A particle in a wavy disc with the harmonics 3, 5 and 6

A hard wall follows (ρ cos t, ρ sin t), with ρ = 1 + 0.05 cos 3t + 0.05 cos 5t + 0.05 cos 6t. Bound the lowest eigenvalue λ of the continuum −∇² inside.

Bounds, including those on the sums u and v, are rounded outwards (lower ones down, upper ones up). Percentages come from the printed bounds.

The area is 1.00375π, so Faber–Krahn gives λ ≥ 5.761. In polar coordinates, these two sums solve −∇²ψ = k²ψ exactly, for k = 2.39 and 2.49:

u = J₀(2.39r) + 0.32 J₃(2.39r) cos 3θ − 0.03 J₄(2.39r) cos 4θ + 3.8 J₅(2.39r) cos 5θ + 18 J₆(2.39r) cos 6θ
v = J₀(2.49r) − 0.07 J₁(2.49r) cos θ − 0.05 J₂(2.49r) cos 2θ + 0.16 J₃(2.49r) cos 3θ − 0.11 J₄(2.49r) cos 4θ + 3.1 J₅(2.49r) cos 5θ + 13 J₆(2.49r) cos 6θ

Along the part of the wall that symmetry doesn't repeat, with each term rounded to four decimals and left out if that gives zero:

t | r | u on the wall | v on the wall
0° | 1.150 | −0.1635 + 0.0842 − 0.0030 + 0.1125 + 0.1280 = 0.1582 | −0.2104 − 0.0272 − 0.0241 + 0.0455 − 0.0126 + 0.1095 + 0.1154 = −0.0039
15° | 1.048 | −0.0511 + 0.0492 − 0.0011 + 0.0194 = 0.0164 | −0.1016 − 0.0316 − 0.0199 + 0.0268 − 0.0047 + 0.0189 = −0.1121
30° | 0.907 | 0.1288 + 0.0007 − 0.0336 − 0.0341 = 0.0618 | 0.0785 − 0.0332 − 0.0102 + 0.0029 − 0.0331 − 0.0311 = −0.0262
45° | 0.929 | 0.0987 − 0.0376 + 0.0015 − 0.0307 = 0.0319 | 0.0480 − 0.0266 − 0.0206 + 0.0062 − 0.0302 = −0.0232
60° | 1.025 | −0.0231 − 0.0663 + 0.0010 + 0.0338 + 0.0679 = 0.0133 | −0.0740 − 0.0169 + 0.0113 − 0.0362 + 0.0043 + 0.0331 + 0.0616 = −0.0168
75° | 1.013 | −0.0083 − 0.0457 − 0.0010 + 0.0620 = 0.0070 | −0.0594 − 0.0089 + 0.0194 − 0.0250 − 0.0042 + 0.0607 = −0.0174
90° | 0.950 | 0.0715 − 0.0016 − 0.0444 = 0.0255 | 0.0206 + 0.0213 − 0.0067 − 0.0404 = −0.0052
105° | 0.987 | 0.0240 + 0.0431 − 0.0009 − 0.0552 = 0.0110 | −0.0272 + 0.0092 + 0.0191 + 0.0236 − 0.0038 − 0.0541 = −0.0332
120° | 1.075 | −0.0822 + 0.0735 + 0.0012 − 0.0418 + 0.0884 = 0.0391 | −0.1321 + 0.0157 + 0.0117 + 0.0400 + 0.0051 − 0.0409 + 0.0800 = −0.0205
135° | 1.071 | −0.0773 + 0.0515 + 0.0024 + 0.0581 = 0.0347 | −0.1273 + 0.0224 + 0.0280 + 0.0100 + 0.0568 = −0.0101
150° | 0.993 | 0.0161 + 0.0009 + 0.0509 − 0.0570 = 0.0109 | −0.0350 + 0.0305 − 0.0111 + 0.0039 + 0.0499 − 0.0517 = −0.0135
165° | 0.952 | 0.0693 − 0.0397 − 0.0008 − 0.0125 = 0.0163 | 0.0183 + 0.0356 − 0.0184 − 0.0218 − 0.0034 − 0.0123 = −0.0020
180° | 0.950 | 0.0715 − 0.0559 − 0.0016 − 0.0480 + 0.0444 = 0.0104 | 0.0206 + 0.0369 − 0.0213 − 0.0307 − 0.0067 − 0.0472 + 0.0404 = −0.0080

A fine grid with a bound on the second derivative proves u ≥ 0.0053 and v ≤ −0.0016 on the whole wall. As v(0) = 1, a nodal domain of v lies inside, so λ ≤ 2.49² = 6.2001. If u were negative somewhere inside, that nodal domain would have the level 2.39², and so by Faber–Krahn an area of at least 1.012π. The area 1.00375π is too small. So u is positive, and by Barta λ ≥ 2.39² = 5.7121, which falls short of the first bound. Linear programs for the coefficients, which must leave a margin for the gaps in the grid, give:

highest order | lower | upper | gap/upper | time
0 | 4.37 | 7.24 | 40% | 0.1 s
1 | 4.67 | 6.85 | 32% | 0.3 s
2 | 4.79 | 6.71 | 29% | 0.4 s
4 | 5.17 | 6.57 | 21% | 0.4 s
7 | 5.78 | 6.17 | 6.3% | 0.8 s
11 | 5.87 | 6.07 | 3.3% | 1.1 s
17 | 5.935 | 6.010 | 1.2% | 1.6 s

The best lower bound, 5.935, beats Faber–Krahn by 3.0%.